Positive kernels for the spin-1 chain with Heisenberg couplings 1/r⁶, short-range biquadratic bonds and single-ion anisotropy

Each site n ∈ ℤ has a spin Sₙ of length 1 (ħ = 1), and

H = Σₙ Σᵣ J(r) Sₙ·Sₙ₊ᵣ + Σₙ [0.25 (Sₙ·Sₙ₊₁)² − 0.5 (Sᶻₙ)²],

with J(r) = 1/r⁶ for every r ≥ 1. Bound the ground-state energy per site, e, with no cut-off on the range.

Bounds are rounded outwards (lower ones down, upper ones up), and each term of a lower bound, such as the self-energy, is rounded down. Gaps and percentages come from the printed numbers.

For a block of ℓ adjacent spins with total spin T, let Q(ℓ) = T² ≥ 0. Summed over positions, it holds each pair at distance r < ℓ with weight 2(ℓ − r), and each Sₙ² with weight ℓ. Since J = 1, 1/64, 1/729, 1/4096, 1/15625, 1/46656, … is convex, the numbers a(ℓ) = [J(ℓ − 1) − 2J(ℓ) + J(ℓ + 1)]/2 are positive: a(4) ≈ 0.000474, a(5) ≈ 0.0000688, a(6) ≈ 0.0000148, a(7) ≈ 4.12×10⁻⁶, …. Per site, the sum of a(ℓ)Q(ℓ) over ℓ ≥ 4 is ½G(0) Sₙ² + Σᵣ G(r) Sₙ·Sₙ₊ᵣ, where G equals J for r ≥ 3 and continues inwards along a straight line, G(2) = 7463/2985984, G(1) = 1805/497664 and G(0) = 14197/2985984. G is called a positive kernel because this operator is nonnegative.

Taking that operator out of H leaves J − G = 495859/497664 at r = 1 and 39193/2985984 at r = 2, the short-range terms, and the self-energy −(14197/5971968) Sₙ² = −14197/2985984. Apart from that constant, this is the sum of the translates of

K = (495859/995328) (S₁·S₂ + S₂·S₃) + (39193/2985984) S₁·S₃ + (1/8) [(S₁·S₂)² + (S₂·S₃)²] − (1/6) [(Sᶻ₁)² + (Sᶻ₂)² + (Sᶻ₃)²],

and so at least K's lowest level per site. The sectors of K begin at −1.129 for total Sᶻ = 0 (7 states), −1.23972 for ±1 (6), −0.568 for ±2 (3) and 0.759 for ±3 (1). So e ≥ −1.2398 − 0.0048 = −1.2446.

A matrix-product state of bond dimension 24, with blocks of over 49 spins bounded piecewise by Cauchy–Schwarz, gives e ≤ −1.192. It has ⟨Q(4)⟩ = 1.67, ⟨Q(5)⟩ = 2.08, ⟨Q(6)⟩ = 1.94, ⟨Q(7)⟩ = 2.27 and ⟨Q(12)⟩ = 2.66. Its Σ a(ℓ)⟨Q(ℓ)⟩ over 4 ≤ ℓ ≤ 49 is 0.00098, which is 2% of the gap from −1.192 down to −1.2446.

Using only blocks with ℓ ≥ 6 gives G(0), …, G(4) ≈ 0.000277, 0.000234, 0.000192, 0.000149, 0.000107, so J − G ≈ 0.9998, 0.0154, 0.0012, 0.0001. Sharing each remaining term unevenly among its copies on five spins gives

K = 0.14 S₁·S₂ + 0.37 S₂·S₃ + 0.3598 S₃·S₄ + 0.13 S₄·S₅ + 0.0154 S₂·S₄ + 0.0006 S₁·S₄ + 0.0006 S₂·S₅ + 0.0001 S₁·S₅ + 0.04 (S₁·S₂)² + 0.09 (S₂·S₃)² + 0.09 (S₃·S₄)² + 0.03 (S₄·S₅)² + 0.01 (Sᶻ₁)² − 0.15 (Sᶻ₂)² − 0.24 (Sᶻ₃)² − 0.13 (Sᶻ₄)² + 0.01 (Sᶻ₅)².

The lowest sectors of K begin at −1.190 for total Sᶻ = 0, −1.20811 for ±1, −0.962 for ±2 and −0.736 for ±3. So e ≥ −1.2082 − 0.0003 (self-energy) − 0.0003 (rounding of the couplings) = −1.2088.

Below, couplings that fit in a cluster are bounded by minimizing over density matrices with equal left and right marginals. The longer ones are each set to their least value, −2 J(r), or absorbed in a kernel that equals J at those distances. It is the straight line, or an optimized one that may hold any squares of weighted sums of 25 adjacent spins. A gap is the distance to −1.192 as a fraction of |e| ≈ 1.192.

spins | ΣJ beyond the cluster | bond by bond | gap | straight line | gap | optimized | gap | its time
3 | 0.0017 | −1.240 | 4.0% | −1.238 | 3.9% | −1.238 | 3.9% | 0.09 s
4 | 0.00035 | −1.222 | 2.5% | −1.221 | 2.4% | −1.221 | 2.4% | 0.2 s
5 | 0.00010 | −1.2082 | 1.4% | −1.2081 | 1.4% | −1.2081 | 1.4% | 0.4 s

Altogether −1.2081 ≤ e ≤ −1.192. The lower bound comes from the table's optimized entry for five spins, by a separate certificate that is not printed. On five spins the treatment of the far bonds hardly matters. The kernels there, and the uncertified means of Sₙ·Sₙ₊ᵣ, are:

r | J | straight-line G | optimized G | mean with the optimized G | in the trial state
0 | – | 0.000277 | 0.000199 | – | –
1 | 1.0 | 0.000234 | 0.000164 | −1.361 | −1.338
2 | 0.016 | 0.000192 | 0.000130 | 0.737 | 0.641
3 | 0.0014 | 0.000149 | 0.000109 | −0.625 | −0.431
4 | 0.00024 | 0.000107 | 0.000092 | 0.722 | 0.333